An electron in a nanocrystal of tetrahedral symmetry with 18 facets

In nm, the crystal is cut out by x ≤ 4 and 2x + y + z ≤ 11, with their images under permutations of x, y and z and changes of two signs. Bound the lowest eigenvalue λ of the continuum −∇² with hard walls, and the confinement energy 38.1λ/m meV for an effective mass of m = 0.25 electron masses.

Bounds are rounded outwards (lower ones down, upper ones up). Gaps, percentages and energies in meV come from the printed bounds.

facet | copies | corners | area | distance from (0, 0, 0) | copies×area/distance
x = 4 | 6 | (4, 1, −4), (4, 4, −4), (4, 4, −1), (4, −1, 4), (4, −4, 4), (4, −4, 1) | 39 | 4 | 117/2
2x + y + z = 11 | 12 | (4, 4, −1), (11/4, 11/4, 11/4), (4, −1, 4) | 25√6/8 | 11√6/6 | 225/11

The volume is 312 + 275/2 = 899/2, and a ball of that volume has a lower level (Faber–Krahn), so λ ≥ 0.4370. A trial state that is constant on scaled copies of the surface gives λ ≤ π²Σ(area/distance)/(3×volume) ≈ π²×78.955/(3×449.50), at most 0.5779.

The section at height z or −z has the area S = 188/3 − 4z²/3 for 0 ≤ z ≤ 1, 190/3 − 4z/3 − 2z²/3 for 1 ≤ z ≤ 11/4 and 23 + 28z − 6z² for 11/4 ≤ z ≤ 4. By Faber–Krahn in the plane it costs at least V = (2.4048255…)²π/S, so the lowest level of −f″ + Vf is a lower bound. With each slab's least V, integrate −f″ + Vf = 0.453f downwards from f(4) = 0:

down to z | largest S | V ≥ | −f′/f
3.75 | 43.63 | 0.416 | 4.00
3.5 | 47.50 | 0.382 | 1.99
3.25 | 50.63 | 0.358 | 1.31
3 | 53.00 | 0.342 | 0.966
2.75 | 54.63 | 0.332 | 0.753
2.5 | 55.83 | 0.325 | 0.607
2.25 | 56.96 | 0.318 | 0.497
2 | 58.00 | 0.313 | 0.411
1.75 | 58.96 | 0.308 | 0.340
1.5 | 59.83 | 0.303 | 0.278
1.25 | 60.63 | 0.299 | 0.224
1 | 61.33 | 0.296 | 0.175
0.75 | 61.92 | 0.293 | 0.129
0.5 | 62.33 | 0.291 | 0.086
0.25 | 62.58 | 0.290 | 0.044
0 | 62.67 | 0.289 | 0.0026

With no node and f still growing at the middle, λ ≥ 0.453. Among states even under x ↔ y and x ↔ −y, Liu's Crouzeix–Raviart bound (8602 faces) puts the first two levels above 0.443 and 0.826. Given the second, Lehmann–Goerisch turns each Ritz upper bound into a lower one, here with polynomials on 54 tetrahedra:

degree | functions | lower | upper | gap/upper | time
2 | 64 | 0.466 | 0.490 | 4.9% | 10 ms
3 | 225 | 0.4793 | 0.4807 | 0.29% | 30 ms
4 | 544 | 0.47993 | 0.48023 | 0.062% | 60 ms
6 | 1872 | 0.480096 | 0.480136 | 0.0083% | 0.3 s

With 0.480096 ≤ λ ≤ 0.480136, the energy is 73.1666 to 73.1728 meV, of which Faber–Krahn proves 91% and the slices 94%. The lowest level that is odd under x ↔ y lies in [0.9634, 0.9650], by the same method, so it is 73.64 to 73.90 meV higher.